Quantum Max Cut on a polyhedron of 10 triangles and 3 quadrilaterals

On 10 qubits, hᵢⱼ = (1 − SWAPᵢⱼ)/2 projects on a singlet. Bound the top eigenvalue λ of Σ hᵢⱼ over the 21 edges 1–2, 1–3, 1–6, 2–3, 2–5, 3–4, 4–5, 4–6, 4–7, 4–8, 5–6, 5–8, 5–10, 6–7, 6–10, 7–8, 7–9, 7–10, 8–9, 8–10, 9–10.

Bounds are rounded outwards (lower ones down, upper ones up). Percentages come from the printed bounds, and the share of λ that the matching achieves is rounded down.

Any state's score bounds λ from below. A maximum cut, {1,4,5,9,10} | {2,3,6,7,8}, misses 2–3, 4–5, 5–10, 6–7, 7–8, 9–10, and scores 15/2 as a product state. Singlets on the matching 1–6, 2–3, 4–8, 5–10, 7–9 leave 1/4 on the other edges, and score 5 + 16/4 = 9.

From above, a star of d edges has Σh ≤ (d+1)/2, so the positive parts of 2⟨h⟩ − 1 form a fractional matching. Its dual, yᵢ + yⱼ ≥ 1 with y = 1/2 on every vertex, gives λ ≤ (21 + 5)/2 = 13.

Squares of Hermitian operators are nonnegative, and expand by h² = h and {hᵢⱼ, hᵢₖ} = (hᵢⱼ + hᵢₖ − hⱼₖ)/2. Images are under the 6 symmetries generated by (1 2)(5 6)(7 8) and (1 3 2)(4 5 6)(7 8 10).
  (9 − 5h₁,₆ − 2(h₄,₆ + h₅,₆) − 3(h₆,₇ + h₆,₁₀))² = 81 − 40h₁,₆ − 19(h₄,₆ + h₅,₆) − 27(h₆,₇ + h₆,₁₀) − 5(h₁,₄ + h₁,₅) − 7.5(h₁,₇ + h₁,₁₀) − 2h₄,₅ − 3(h₄,₇ + h₄,₁₀ + h₅,₇ + h₅,₁₀) − 4.5h₇,₁₀, weight 11, 3 images
  (10 − 3(h₄,₇ + h₆,₇) − 5(h₇,₈ + h₇,₉ + h₇,₁₀))² = 100 − 24(h₄,₇ + h₆,₇) − 35(h₇,₈ + h₇,₉ + h₇,₁₀) − 4.5h₄,₆ − 7.5(h₄,₈ + h₄,₉ + h₄,₁₀ + h₆,₈ + h₆,₉ + h₆,₁₀) − 12.5(h₈,₉ + h₈,₁₀ + h₉,₁₀), weight 4, 3 images
  (5 − 3(h₇,₉ + h₈,₉ + h₉,₁₀))² = 25 − 12(h₇,₉ + h₈,₉ + h₉,₁₀) − 4.5(h₇,₈ + h₇,₁₀ + h₈,₁₀), weight 18
  (3 − 2(h₁,₂ + h₁,₃ + h₂,₃))² = 9 − 6(h₁,₂ + h₁,₃ + h₂,₃), weight 76
The weighted sum is ≥ 0, with constant 3×11×81 + 3×4×100 + 18×25 + 76×9 = 5007. Dropping non-edges, each coefficient of −h should reach 456:
  1–2, 1–3, 2–3: 76×6 = 456
  1–6, 2–5, 3–4: 11×40 = 440, short by 16 each
  4–5, 4–6, 5–6: 11×2 + 2×11×19 + 4×4.5 = 458
  4–7, 4–8, 5–8, 5–10, 6–7, 6–10: 11×3 + 11×27 + 4×24 + 4×7.5 = 456
  7–8, 7–10, 8–10: 11×4.5 + 2×4×35 + 4×12.5 + 18×4.5 = 460.5
  7–9, 8–9, 9–10: 4×35 + 2×4×12.5 + 18×12 = 456
Since h ≤ 1, λ ≤ (5007 + 48)/456 < 11.0856.

Diagonalization certifies 10.23012 ≤ λ ≤ 10.23013. Measured from the lower end, the stars are 27% off and these squares 8.4%. At level k of a hierarchy, a semidefinite program finds the best sum of squares of degree-k polynomials in Paulis or swaps:
  Pauli level 1 (12 moments): λ ≤ 13.4792, 32% off
  swap level 1 (132 moments): λ ≤ 10.4498, 2.1% off
  Pauli level 2 (132 moments, 0.1 s): λ ≤ 10.3398, 1.1% off
  swap level 1 plus products of two edges (631 moments, 2 s): λ ≤ 10.23013, <0.001% off

Uncertified ⟨h⟩ at swap level 1 (in brackets, one of several top eigenstates, symmetrized), for one edge of each symmetry class: 0.48 (0.46) on 1–2, 0.78 (0.79) on 1–6, 0.39 (0.42) on 4–5, 0.46 (0.40) on 4–7, 0.41 (0.43) on 7–8, 0.52 (0.49) on 7–9. The relaxation puts 12.043 on the 36 pairs within {1…8,10}, where a total spin ≥ 1/2 allows (9 − 1)(9 + 3)/8 = 12. That constraint alone gives 10.4475, closing 1% of the gap.

Total spin 5 scores 0. For each lower total spin S, the top eigenvalue, and its bound from swap level 1 with ⟨hS²⟩ = S(S+1)⟨h⟩ imposed:
  S = 4, irrep [9,1], dimension 10 − 1 = 9: x/2 ≈ 3.585, where x³ − 16x² + 82x − 134 = 0; bound 3.658
  S = 3, irrep [8,2], dimension 45 − 10 = 35: 6.313; bound 6.512
  S = 2, irrep [7,3], dimension 120 − 45 = 75: 8.391; bound 8.593
  S = 1, irrep [6,4], dimension 210 − 120 = 90: 9.611; bound 9.926
  S = 0, irrep [5,5], dimension 252 − 210 = 42: 10.230; bound 10.431
Only S = 0 has a bound reaching λ.

By the printed squares alone, the matching achieves 9/11.0856 ≥ 81.1% of λ.